The one-dimensional soft-Coulomb model of [H–He–He–H]³⁺

Three electrons on a continuous line repel by w(r) = 1/√(r² + 1), in atomic units. Fixed nuclei of charges 1, 2, 2 and 1 at x = −6, −2, 2 and 6 attract each with v(x) = −1/√((x + 6)² + 1) − 2/√((x + 2)² + 1) − 2/√((x − 2)² + 1) − 1/√((x − 6)² + 1). E is the lowest doublet, and E′ the lowest quartet. Nuclear repulsion is not included.

Bounds, including those on v, orbital energies and Onsager's cost, are rounded outwards (lower ones down, upper ones up). Gaps and the percentage recovered come from the printed numbers.

Cutting the line at ±13 with Neumann conditions can only lower E, and v ≥ −0.509 outside. With one, two or three electrons out there, their repulsion dropped and the rest bounded as below, the energy is at least −4.481 − 0.509 = −4.990, −2.421 − 2 × 0.509 = −3.439 or −3 × 0.509 = −1.527. So a lower bound for |x| < 13 holds on the whole line, up to −4.990.

At the nuclei, v(2) = −1/√65 − 2/√17 − 2 − 1/√17 = −2.852 and v(6) = −1/√145 − 2/√65 − 2/√17 − 1 = −1.816. Inside the cuts, orbitals 1 to 7 have energies of at least −2.421, −2.321, −1.796, −1.619, −1.501, −1.312, −1.075. Dropping w gives E ≥ −2 × 2.421 − 2.321 = −7.163.

Onsager: w is positive definite, so the three electrons with countercharges 0.2, 1.1, 1.1 and 0.2 at −6, −2, 2 and 6 have energy ≥ 0, self-terms included. In place of their repulsion, v becomes −0.8/√((x + 6)² + 1) − 0.9/√((x + 2)² + 1) − 0.9/√((x − 2)² + 1) − 0.8/√((x − 6)² + 1), at a cost of ½(3 + 0.2² + 1.1² + 1.1² + 0.2²)w(0) + 1.65w(4) + 0.44w(8) + 0.04w(12) ≤ 3.209. The new levels inside the cuts give E ≥ −2 × 1.186 − 1.090 − 3.209 = −6.671, recovering 39% of w's effect (about 1.25).

A preliminary trial state gives E ≤ −5.9. Bazley's inequality w ≥ P[P(w + c)⁻¹P]⁻¹P − c holds for any projection P and shift c > 0. If P keeps the orbital products with energy under the cutoff −5.9 + 3c, all others stay at or above −5.9, and a finite matrix gives the bound. Projected singly, the pairs in the orbitals (1,1,2), even or odd under exchange, would trade means for harmonic means:
pair | number | ⟨w⟩ | 1/⟨1/(w + 0.02)⟩ − 0.02
(1,1) even | 1 | 0.531 | 0.405
(1,2) odd | 1.5 | 0.511 − 0.224 ≈ 0.287 | 0.260
(1,2) even | 0.5 | 0.511 + 0.224 ≈ 0.735 | 0.658
First order is about −7.163 + 0.531 + 1.5 × 0.287 + 0.5 × 0.735 ≈ −5.834. The cutoff −5.84 keeps 21 doublets and gives −5.933. The best trial state's main configurations in the first eight orbitals have these uncertified weights.
orbitals | energy | in that matrix's lowest state | in the best trial state
(1,1,2) | −2 × 2.421 − 2.321 = −7.163 | 0.9101 | 0.8883
(1,2,3) | −2.421 − 2.321 − 1.796 = −6.538 | 0.0482 | 0.0490
(1,1,4) | −2 × 2.421 − 1.619 = −6.461 | 0.0281 | 0.0335
(1,2,5) | −2.421 − 2.321 − 1.501 = −6.243 | 0.0082 | 0.0120
(2,2,4) | −2 × 2.321 − 1.619 = −6.261 | 0.0030 | 0.0039
(2,3,3) | −2.321 − 2 × 1.796 = −5.913 | 0.0017 | 0.0031
(1,2,7) | −2.421 − 2.321 − 1.075 = −5.817 | left out | 0.0020
all others | – | 0.0007 | 0.0082

Rayleigh–Ritz with walls at ±13 gives upper bounds, and gaps are relative to w's effect, 1.25.
c | cutoff | Neumann states | lower | upper | gap | time
0.02 | −5.84 | 21 | −5.933 | −5.897 | 2.9% | 90 ms
0.2 | −5.3 | 58 | −5.919 | −5.906 | 1.0% | 0.11 s
0.5 | −4.4 | 191 | −5.9129 | −5.9098 | 0.25% | 0.18 s
1 | −2.9 | 728 | −5.91125 | −5.91049 | 0.061% | 0.73 s
With fewer states, Neumann cuts at ±7 give −5.916 inside and −5.878 outside, and walls there give −5.908. Neumann cuts at ±9 give −5.912 inside and −5.328 outside, and walls there give −5.910. Altogether −5.91125 ≤ E ≤ −5.91049.

The same method encloses the other state.
state | bound without w (inside the cuts) | main orbitals and weight | lower | upper | minus E
lowest quartet | −6.538 | (1,2,3), 57% | −5.641721 | −5.641690 | [0.268769, 0.269560]

Moving the four nuclei gives:
spacings | nuclear repulsion | that plus E | E′ − E
3, 3, 3 | 8w(3) + 4w(6) + w(9) = 3.2978 | [−3.35352, −3.35274] | [0.35262, 0.35360]
3.5, 3.5, 3.5 | 8w(3.5) + 4w(7) + w(10.5) = 2.8583 | [−3.37649, −3.37574] | [0.30053, 0.30167]
4, 4, 4 | 8w(4) + 4w(8) + w(12) = 2.519469 | [−3.39179, −3.39102] | [0.268769, 0.269560]
4.5, 4.5, 4.5 | 8w(4.5) + 4w(9) + w(13.5) = 2.2510 | [−3.4068, −3.4050] | [0.24640, 0.24845]
5.5, 5.5, 5.5 | 8w(5.5) + 4w(11) + w(16.5) = 1.8537 | [−3.4370, −3.4349] | [0.21440, 0.21654]
The total falls at each step outwards.